The anatomy of a DQG certificate for H₂AsBr, (12e, 9o)

The model geometry is Cs, with these bond lengths in Å: As–Br 2.35; each As–H 1.53. Angles: H1–As–H2 91°, H1–As–Br 95°. H is the Coulomb Hamiltonian of 12 electrons in the 9 natural orbitals of a ¹A′ CASSCF/def2-SVP solution, with 29 inner orbitals (21 a′, 8 a″) kept full. This finite model is defined by its integrals in double precision, and its lower bounds say nothing about the continuum.

Orbitals (Cs labels; main atomic weights):
1 (a′), 2 (a″): Br 4p
3 (a′): on As; As 4s 79%, H 1s 10%
4 (a′): σ(As–H); As 4p 62%, H 1s 35%
5 (a′): σ(As–Br); Br 4p 63%, As 4p 33%
6 (a″): σ(As–H); H 1s 53%, As 4p 44%
7 (a′): σ*(As–Br); As 4p 58%, Br 4p 30%
8 (a″): σ*(As–H); As 4p 52%, H 1s 45%
9 (a′): σ*(As–H); H 1s 48%, As 4p 32%

The determinant Φ with occupations |222222000⟩ lies at −4807.2008 hartree. E is H's lowest singlet eigenvalue, in millihartree (mEh) from there, and −E will be called the correlation energy. Which spin and symmetry blocks of the D, Q and G conditions carry the lower bound, and which squares hold its slack?

Energy bounds are rounded outwards (lower ones down, upper ones up). The gaps and percentages that follow come from the printed numbers, except the channels' shares in Φ and Ψ, which are rounded to add up to 100%.

⟨H⟩ is linear in the one- and two-electron density matrices (the moments), so its minimum under conditions that every state obeys is a lower bound, here certified in interval arithmetic. The minimizing moments are called the optimum. With annihilators a, occupations n = a†a and their total N, ⟨B†B⟩ ≥ 0 for any linear combination B of monomials aa (D), a†a† (Q) or a†a (G). The moments are spin-invariant, and obey the sum rules ⟨X(N − 12)⟩ = ⟨XS_z⟩ = 0 for X = 1 or a†a. So the 12 electrons form 21 singlet and 45 triplet pairs, and the 6 holes 6 and 9. The singlet operators are P(p,q) = (a_p↑a_q↓ + a_q↑a_p↓)/√2, P(p,p) = a_p↑a_p↓ and C(p,q) = (a†_p↑a_q↑ + a†_p↓a_q↓)/√2, and the triplets are represented by R(p,q) = a_p↑a_q↑ and M(p,q) = a†_p↑a_q↓. Each condition thus splits into a singlet and a triplet channel, which are matrices with a row for each operator.

Full CI (1,292 ¹A′ functions) gives a state Ψ with the leading weights |222222000⟩ 0.951, |222202200⟩ 0.013, |222121011⟩ 0.011, |222220020⟩ 0.0061, |222022020⟩ 0.0030, |222220002⟩ 0.0030 and occupations 1.999, 1.998, 1.992, 1.974, 1.968, 1.968, 0.037, 0.035, 0.028. Ψ proves E ≤ −52.48 and is numerically exact, so a lower bound's gap to that is its own slack. DQG gives E ≥ −58.37 in 0.6 s, a gap of 5.89 mEh, or 11% of the correlation energy.

The multipliers found write H − L = Σ w B†B, with L the bound and w ≥ 0 in mEh, up to the sum rules and the spin average. So in Φ the squares add up to −L = 58.37 mEh. These are the largest, with the leading terms of each normalized B (all such details are uncertified).
block | terms of B that annihilate Φ | its other terms | w | ⟨B†B⟩ in Φ | product
G singlet A′ | 0.74 C(5,7) + 0.23 C(2,8) + 0.20 C(1,9) + … | 0.16 C(2,2) − 0.15 C(6,6) − 0.14 C(4,4) + 0.13 C(1,1) + 0.11 C(7,5) + … | 587 | 0.016 | 9.39
Q singlet A′ | 0.86 P†(3,3) − 0.32 P†(3,4) − 0.25 P†(3,5) + … | 0.07 P†(7,7) + 0.06 P†(8,8) + 0.03 P†(9,9) − 0.02 P†(7,9) | 689 | 0.011 | 7.58
G singlet A′ | 0.60 C(6,8) − 0.55 C(4,9) − 0.27 C(3,4) + … | −0.17 C(6,6) + 0.12 C(5,5) − 0.11 C(4,4) + 0.08 C(8,6) + 0.07 C(3,3) + … | 445 | 0.013 | 5.79
G triplet A′ | 0.57 M(3,3) − 0.45 M(6,8) + 0.44 M(4,9) + … | 0.07 M(8,6) − 0.06 M(9,4) − 0.02 M(7,5) − 0.02 M(9,3) + 0.01 M(9,5) + … | 593 | 0.0084 | 4.98
That is 48% of the sum.

In Ψ they add up to the gap, and the bound would be exact if every B annihilated Ψ. These are the largest there.
block | terms of B that annihilate Φ | its other terms | w | ⟨B†B⟩ in Ψ | product
G singlet A″ | 0.71 C(3,6) − 0.32 C(9,8) − 0.30 C(6,3) + … | −0.02 C(9,6) + 0.02 C(8,4) | 152 | 0.0029 | 0.441
Q singlet A′ | 0.86 P†(3,3) − 0.32 P†(3,4) − 0.25 P†(3,5) + … | 0.07 P†(7,7) + 0.06 P†(8,8) + 0.03 P†(9,9) − 0.02 P†(7,9) | 689 | 0.00055 | 0.379
G singlet A″ | 0.50 C(6,9) − 0.44 C(4,8) − 0.39 C(8,9) + … | 0.06 C(9,6) − 0.06 C(8,4) + 0.01 C(8,3) + … | 523 | 0.00065 | 0.340
G singlet A″ | 0.50 C(8,9) − 0.42 C(4,8) + 0.38 C(6,9) + … | 0.05 C(9,6) − 0.04 C(8,4) + … | 206 | 0.0017 | 0.350
That is 26% of the sum.

Each channel's share of those two sums, over all its squares before rounding, and the bound without it:
channel | rows | in Φ | in Ψ | E ≥ without it | factor on the gap
D singlet | 45 | 11% | 5% | −59.63 | ×1.21
D triplet | 36 | < 1% | < 1% | −58.37 | ×1.00
Q singlet | 45 | 27% | 20% | −70.25 | ×3.02
Q triplet | 36 | < 1% | 11% | −61.03 | ×1.45
G singlet | 81 | 36% | 45% | −88.7 | ×6.15
G triplet | 81 | 26% | 19% | −66.15 | ×2.32

Without the G singlet, the optimum violates G, for example on orbitals 5 [σ(As–Br)], 6 [σ(As–H)], 7 [σ*(As–Br)] and 8 [σ*(As–H)]. Take B₁ = a†₇↓a₅↓, B₂ = a†₅↑a₇↑ and B₃ = a†₆↑a₈↑.
rounded mean of | Ψ | optimum
B₁†B₁ = n₅↓(1−n₇↓) = n₅↓ − n₅↓n₇↓ | 0.981 | 0.962
B₂†B₂ = (1−n₅↑)n₇↑ = n₇↑ − n₅↑n₇↑ | 0.015 | 0.021
B₃†B₃ = (1−n₆↑)n₈↑ = n₈↑ − n₆↑n₈↑ | 0.010 | 0.019
B₁†B₂ = a†₅↓a₇↓a†₅↑a₇↑ = a†₅↑a†₅↓a₇↓a₇↑ | −0.115 | −0.138
B₁†B₃ = a†₅↓a₇↓a†₆↑a₈↑ = a†₅↓a†₆↑a₈↑a₇↓ | 0.012 | 0.116
B₂†B₃ = a†₇↑a₅↑a†₆↑a₈↑ = −a†₆↑a†₇↑a₈↑a₅↑ | −0.003 | 0.000
For B = B₁ + 3B₂ − 3B₃, the last column gives ⟨B†B⟩ = 0.962 + 9×0.021 + 9×0.019 − 6×0.138 − 6×0.116 − 18×0.000 = −0.202, against 0.498 in Ψ.

Without the Q singlet, the optimum violates Q, for example on orbitals 3 [on As], 6 [σ(As–H)] and 8 [σ*(As–H)]. Take B₁ = a†₈↑a†₈↓, B₂ = a†₆↑a†₆↓ and B₃ = a†₃↑a†₃↓.
rounded mean of | Ψ | optimum
B₁†B₁ = (1−n₈↑)(1−n₈↓) = 1 − n₈↑ − n₈↓ + n₈↑n₈↓ | 0.975 | 0.972
B₂†B₂ = (1−n₆↑)(1−n₆↓) = 1 − n₆↑ − n₆↓ + n₆↑n₆↓ | 0.010 | 0.007
B₃†B₃ = (1−n₃↑)(1−n₃↓) = 1 − n₃↑ − n₃↓ + n₃↑n₃↓ | 0.002 | 0.002
B₁†B₂ = a₈↓a₈↑a†₆↑a†₆↓ = a†₆↑a†₆↓a₈↓a₈↑ | −0.079 | −0.094
B₁†B₃ = a₈↓a₈↑a†₃↑a†₃↓ = a†₃↑a†₃↓a₈↓a₈↑ | −0.026 | −0.081
B₂†B₃ = a₆↓a₆↑a†₃↑a†₃↓ = a†₃↑a†₃↓a₆↓a₆↑ | 0.003 | −0.005
For B = B₁ + 4B₂ + 4B₃, the last column gives ⟨B†B⟩ = 0.972 + 16×0.007 + 16×0.002 − 8×0.094 − 8×0.081 − 32×0.005 = −0.444, against 0.423 in Ψ.

Without the G triplet, the optimum violates G, for example on orbitals 8, 9 [σ*(As–H)]. Take B₁ = a†₉↑a₈↓ and B₂ = a†₈↑a₉↓.
rounded mean of | Ψ | optimum
B₁†B₁ = n₈↓(1−n₉↑) = n₈↓ − n₈↓n₉↑ | 0.011 | 0.004
B₂†B₂ = (1−n₈↑)n₉↓ = n₉↓ − n₈↑n₉↓ | 0.008 | 0.000
B₁†B₂ = a†₈↓a₉↑a†₈↑a₉↓ = −a†₈↑a†₈↓a₉↓a₉↑ | −0.007 | −0.007
In the last column B₂ has a mean square of about zero, which by Cauchy–Schwarz leaves no room for such a cross term. For B = B₁ + B₂, ⟨B†B⟩ = 0.004 + 0.000 − 2×0.007 = −0.010, against 0.005 in Ψ.

Without the Q triplet, the optimum violates Q, for example on orbitals 5 [σ(As–Br)] and 7 [σ*(As–Br)]. For B = a†₅↑a†₇↑, B†B = (1−n₅↑)(1−n₇↑) = 1 − n₅↑ − n₇↑ + n₅↑n₇↑ has the mean 0.001 in Ψ, but −0.002 in that optimum.

Without the D singlet, the optimum violates D, for example on orbitals 4, 6 [σ(As–H)] and 8 [σ*(As–H)]. Take B₁ = a₄↓a₄↑, B₂ = a₆↓a₆↑ and B₃ = a₈↓a₈↑.
rounded mean of | Ψ | optimum
B₁†B₁ = n₄↑n₄↓ | 0.9799 | 0.9812
B₂†B₂ = n₆↑n₆↓ | 0.9776 | 0.9791
B₃†B₃ = n₈↑n₈↓ | 0.0106 | 0.0088
B₁†B₂ = a†₄↑a†₄↓a₆↓a₆↑ | 0.0074 | 0.0102
B₁†B₃ = a†₄↑a†₄↓a₈↓a₈↑ | −0.0552 | −0.0631
B₂†B₃ = a†₆↑a†₆↓a₈↓a₈↑ | −0.0785 | −0.0918
For B = B₁ + B₂ + 10B₃, the last column gives ⟨B†B⟩ = 0.9812 + 0.9791 + 100×0.0088 + 2×0.0102 − 20×0.0631 − 20×0.0918 = −0.2373, against 0.3583 in Ψ.

Dropping a single symmetry block of G gives these lower bounds, and factors on the gap.
symmetry | rows | singlet | triplet
A′ | 45 | −87.7 (×5.98) | −64.25 (×2.00)
A″ | 36 | −61.30 (×1.50) | −60.32 (×1.33)